A moment bootstrap for the pair-hopping model on the square lattice with diagonal bonds at n = 5/8

Spin-½ electrons move on an infinite two-dimensional lattice. The bond vectors, in the lattice basis, are of two types:
  α (sides): (1,0), (0,1), with t = 1, W = 2
  β (diagonals): (1,1), (1,−1), with t = −0.5, W = 0.5
Each site has eight bonds.

  H = Σ_bonds [−t T_ij − W P_ij],

with T_ij = Σ_σ (c†_iσ c_jσ + h.c.), n_i = n_i↑ + n_i↓ and P_ij = c†_i↑ c†_i↓ c_j↓ c_j↑ + h.c. There are n = 5/8 electrons per site, and e is the ground-state energy per site. Which families of operators raise the lower bound on e most?

Bounds on e are rounded outwards (lower ones down, upper ones up), and a tiny safety margin can shift even round values. Gaps and percentages come from the rounded bounds.

For any operators O_a, the matrix ⟨O_a† O_b⟩ is positive semidefinite. The expectation values (moments) of a ground state averaged over the symmetries of H obey this. So the least energy of all symmetric moments that do, and that have the given density, is a lower bound, which a sum of squares certifies. Sites are named by position, so 10 is the site at (1,0). The equation of motion
  [c↑(11), H] = 0.5 [c↑(00) + c↑(02) + c↑(20) + c↑(22)] − [c↑(01) + c↑(10) + c↑(12) + c↑(21)] − 0.5 c†↓(11) [c↓(00) c↑(00) + c↓(02) c↑(02) + c↓(20) c↑(20) + c↓(22) c↑(22)] − 2 c†↓(11) [c↓(01) c↑(01) + c↓(10) c↑(10) + c↓(12) c↑(12) + c↓(21) c↑(21)]
suggests which O to try.

Positive density matrices on single bonds, kept throughout, give e ≥ −5.6251. At that optimum the amplitudes g = ⟨c†_i↑ c_j↑⟩ around a site have Σg² = 8 × 0.2885² ≈ 0.666, above Pauli's limit ⟨n↑⟩(1 − ⟨n↑⟩) = 0.313 × 0.687 ≈ 0.215. Operators are taken from windows: those of radius 0 to 3, counted in bonds, around the sites 00 01 10 11 hold 4, 16, 36 and 64 sites. Taking as O every c_i and c†_i in the largest window gives −4.2078. That optimum has Σg² = 8 × 0.097² ≈ 0.075. The site is empty, spin up, spin down or doubly occupied with probabilities 0.680, 0.0075, 0.0075 and 0.305, for which Cauchy–Schwarz allows 0.0075(√0.680 + √0.305)² ≈ 0.014, so no state has these moments. Adding b_iσ = (2n_i,−σ − 1)c_iσ gives −3.5475. With windows of radius 0, 1, 2 and 3 this bound is −3.8146, −3.5726, −3.5481 and −3.5475.

Upper bounds come from trial states. Uncorrelated sites, filled at random, have energy 0. A BCS state (on-site pair amplitudes up to 0.43) gives e ≤ −2.5310. Separate strips holding 3/4 of the bonds, in matrix-product states of bond dimension 50, give e ≤ −2.2487. A gap is the distance from a lower bound to −2.5310, relative to the energy 2.5310 gained over the uncorrelated sites.

Each round now tries every remaining family and keeps the best. One-site operators fill the window of radius 1, and the others that of radius 0, which has 6 bonds. Here a pair i, j is a bond; a triple i, j, k is any three connected sites; ñ_i = n_i − 1; S is the spin. Adjoints and all spin components are included. The 4-site ρ is the density matrix of the sites 00 01 10 11. Each entry is the rise of the rounded lower bound, in percent of the distance 1.0165 from −3.5475 to the upper bound, and 0 stands for anything under 0.05.
family | new moments at first | round 1 | round 2 | round 3 | round 4 | round 5 | round 6
{n_i, n_i², S_i, c†_i c_j} | 63 | 16.3 | 1.1 | 0 | 0 | 0 | 0
{c_i c_i, c_i c_j} | 24 | 0 | 0 | 0 | 0 | 0 | 0
ñ_i c_j | 147 | 16.5 | 0.8 | 2.5 | kept | kept | kept
S_i c_j | 149 | 0 | 1.0 | 0.4 | 0.4 | 0.5 | 0.5
c†_i c_j c_j | 151 | 19.1 | 5.2 | kept | kept | kept | kept
S_i S_j | 4 | 0 | 0 | 0 | 0 | 0 | 0
{c†_i b_j, b†_i b_j} | 41 | 0 | 0 | 0 | 0 | 0 | 0
S_i b_j | 149 | 0.1 | 1.4 | 0.1 | 0.2 | 0.2 | 0.2
ñ_i b_j | 147 | 16.4 | 2.6 | 2.3 | 1.4 | kept | kept
c†_i c_j c_k | 389 | 0 | 1.8 | 0.8 | 0.7 | 0.9 | 0.9
ñ_i ñ_j c_k | 217 | 0 | 1.2 | 1.1 | 0.3 | 1.2 | kept
c_i c_j c_k | 14 | 0 | 0 | 0 | 0 | 0 | 0
4-site ρ | 157 | 31.9 | kept | kept | kept | kept | kept
Once 4-site ρ is in, the gain from c†_i c_j c_k grows from 0% to 1.8%. Once c†_i c_j c_j is in, the gain from ñ_i c_j grows from 0.8% to 2.5%. Most of what ñ_i c_j offered in round 1 is also supplied by 4-site ρ. Most of what {n_i, n_i², S_i, c†_i c_j} offered in round 1 is also supplied by 4-site ρ.

In the ladder each row adds to those above it. The last columns are some uncertified means at one optimum. Sums and limits use their unrounded values.
added | moments | largest matrix | seconds for this solve alone | lower bound | gap | T_ij on α | P_ij on α | T_ij on β | P_ij on β | S_i·S_j on β | Σg² | its Cauchy–Schwarz limit
bonds only | 18 | 4 | <0.1 | −5.6251 | 122% | 1.154 | 0.433 | −1.154 | 0.433 | −0.144 | 0.666 | 0.146
c_i | 51 | 64 | 0.1 | −4.2078 | 66% | 0.386 | 0.610 | −0.386 | 0.610 | −0.011 | 0.075 | 0.014
b_i | 117 | 128 | 0.6 | −3.5475 | 40% | 0.322 | 0.565 | −0.079 | 0.564 | −0.008 | 0.027 | 0.054
4-site ρ | 274 | 128 | 1 | −3.2228 | 27% | 0.381 | 0.485 | −0.064 | 0.457 | −0.029 | 0.037 | 0.068
c†_i c_j c_j | 411 | 140 | 2 | −3.1697 | 25% | 0.336 | 0.495 | −0.053 | 0.465 | −0.001 | 0.029 | 0.058
ñ_i c_j | 548 | 152 | 2 | −3.1440 | 24% | 0.320 | 0.491 | −0.084 | 0.458 | −0.001 | 0.027 | 0.058
ñ_i b_j | 680 | 164 | 2 | −3.1294 | 24% | 0.316 | 0.491 | −0.072 | 0.461 | −0.003 | 0.026 | 0.055
ñ_i ñ_j c_k | 866 | 176 | 3 | −3.1172 | 23% | 0.312 | 0.490 | −0.072 | 0.462 | −0.004 | 0.026 | 0.054
c†_i c_j c_k | 1223 | 200 | 8 | −3.1076 | 23% | 0.302 | 0.492 | −0.072 | 0.464 | −0.003 | 0.024 | 0.053
all the others at once | 1599 | 224 | 11 | −3.0861 | 22% | 0.292 | 0.495 | −0.066 | 0.454 | −0.0002 | 0.022 | 0.051
A spin with eight neighbours has Σ_j S_i·S_j ≥ −2.5. In the row 'c_i', a site holds a spin with probability 0.015, which allows −0.038, yet the sum is −0.092. The later rows respect this to 0.01.

From the bound −3.1076 after round 6, leaving out c_i costs 0.1422; c†_i c_j c_j costs 0.0442; b_i costs 0.0394; ñ_i b_j costs 0.0225; ñ_i c_j costs 0.0157; ñ_i ñ_j c_k costs 0.0125; 4-site ρ costs 0.0121; c†_i c_j c_k costs 0.0096.

The gap 0.5551 of the best bound splits among the terms of H by the difference of their uncertified means:
term | coefficient per site | mean in the bound | in the best trial state | part of the gap
T_ij on α bonds | −2 | 0.29200 | 0.29034 | 0.003
P_ij on α bonds | −4 | 0.49536 | 0.37653 | 0.475
T_ij on β bonds | 1 | −0.06614 | −0.07754 | −0.011
P_ij on β bonds | −1 | 0.45448 | 0.36674 | 0.088

Result: −3.0861 ≤ e ≤ −2.5310, a gap of 22%.